An image state outside a dielectric in a pressing field and a parallel magnetic field

The image charge is 0.5, and its plane lies β = 3 behind the wall, so v = 0.125/(z + 3). In atomic units H = −½ d²/dz² + V on the continuum z > 0, with a hard wall at 0 and V = −v + 0.001z + 0.000002z², for B = 0.002 and an orbit centred on the wall. Enclose E, the lowest level.

Bounds are rounded outwards (lower ones down, upper ones up), and coefficients so as to lower each tangent and raise the parabola. Gaps and percentages come from the printed numbers.

Near 0, v ≈ 1/24 − (1/72)z, and far out v ≈ 0.125/z − 0.375/z². Since V ≥ −0.125/z, the Coulomb level with no nodes, n = 1, gives E ≥ −0.125²/(2·1²) = −1/128. V is convex in 1/z, so it lies above its tangent at z = 7.8, 0.01275 − 0.128/z. Hence E ≥ 0.01275 − 0.128²/(2·1²) ≥ 0.00455. V is concave in z², so it lies below the parabola −0.006936 + 0.00007645z² that touches at z = 11. Its frequency is ω = √0.0001529, so E ≤ −0.006936 + 1.5ω ≤ 0.011612.

The positive function ψ = z (z + 23)^(7.82) exp(−0.371z) has
  Hψ/ψ = V − 0.0688205 + 0.031/z + 3.24122/(z + 23) − 26.6662/(z + 23)².
Interval arithmetic shows that this exceeds 0.0084 everywhere, so by Barta's theorem E does too.
Some values, each from the unrounded v:
z | z·v | V | tangent | parabola | Hψ/ψ
0.3 | 0.0114 | −0.0376 | −0.414 | −0.00693 | 0.0869
1 | 0.0313 | −0.0302 | −0.115 | −0.00686 | 0.0207
3 | 0.0625 | −0.0178 | −0.0299 | −0.00625 | 0.00891
5 | 0.0781 | −0.0106 | −0.0129 | −0.00502 | 0.00855
8 | 0.0909 | −0.00324 | −0.00325 | −0.00204 | 0.00863
10 | 0.0962 | 5.85e-4 | −5.00e-5 | 7.09e-4 | 0.00860
20 | 0.109 | 0.0154 | 0.00635 | 0.0236 | 0.00905
30 | 0.114 | 0.0280 | 0.00848 | 0.0619 | 0.0119
50 | 0.118 | 0.0526 | 0.0102 | 0.184 | 0.0238

Temple's E ≥ ⟨H⟩ − variance/(ρ − ⟨H⟩) needs a floor ρ under all but one level. The tangent at z = 14, with n = 2, gives 0.02787 − 0.2918²/(2·2²) ≥ 0.01722. Counting nodes in a staircase below V gives ρ = 0.0261. The trial φ = z (1 + 0.2z)exp(−0.2z) has Hφ = z (0.06 − 0.004z)exp(−0.2z) + Vφ, so ⟨H⟩ ≈ 0.0085714 − 0.0106756 + 0.0107143 + 0.0002893 = 0.0088994, the first term being kinetic, with variance 4.83e-6. Subtracting 4.83e-6/0.0172 gives E ≥ 0.00861.

Lehmann's and Ritz's bounds from z (1 + αz)exp(−αz), with a geometric sequence of α chosen afresh in each row. The moments (uncertified) are Ritz's, and the variance is that of the mixture with the highest Temple bound. Gaps are relative to the last ⟨v⟩.
functions | first α | ratio | ⟨z⟩ | ⟨v⟩ | variance | lower | upper | gap/⟨v⟩ | seconds, given the α
1 | 0.2 | – | 10.7 | 0.0107 | 4.8e-6 | 0.00861 | 0.00890 | 0.027 | 0.007
2 | 0.24 | 1.2 | 10.3 | 0.0108 | 1.1e-6 | 0.008709 | 0.008769 | 0.0055 | 0.008
3 | 0.17 | 1.2 | 10.2 | 0.0108 | 1.1e-6 | 0.008740 | 0.008757 | 0.0016 | 0.009
5 | 0.2 | 1.2 | 10.2 | 0.0109 | 1.3e-7 | 0.00874828 | 0.00874914 | 7.9e-5 | 0.01
8 | 0.2 | 1.2 | 10.2 | 0.0109 | 1.8e-9 | 0.008748702 | 0.008748768 | 6.1e-6 | 0.02
12 | 0.1 | 1.2 | 10.2 | 0.0109 | 1.5e-12 | 0.008748758645 | 0.008748758730 | 7.8e-9 | 0.03

So 0.008748758645 ≤ E ≤ 0.008748758730. Half of the variance comes from z < 20 with one function, and from z < 60 with 12. Relative to ⟨v⟩, the earlier lower bounds fall short of the best upper one by 152% (Coulomb), 39% (tangent) and 3.2% (Barta).

Varying B:
B | tangent | parabola | lower | upper
0.0007 | 0.00444 | 0.011398 | 0.008523 | 0.008524
0.0014 | 0.00449 | 0.011488 | 0.008618 | 0.008619
0.002 | 0.00455 | 0.011612 | 0.008748 | 0.008749
0.0028 | 0.00467 | 0.011844 | 0.008989 | 0.008990
0.0056 | 0.00534 | 0.01319 | 0.010364 | 0.010365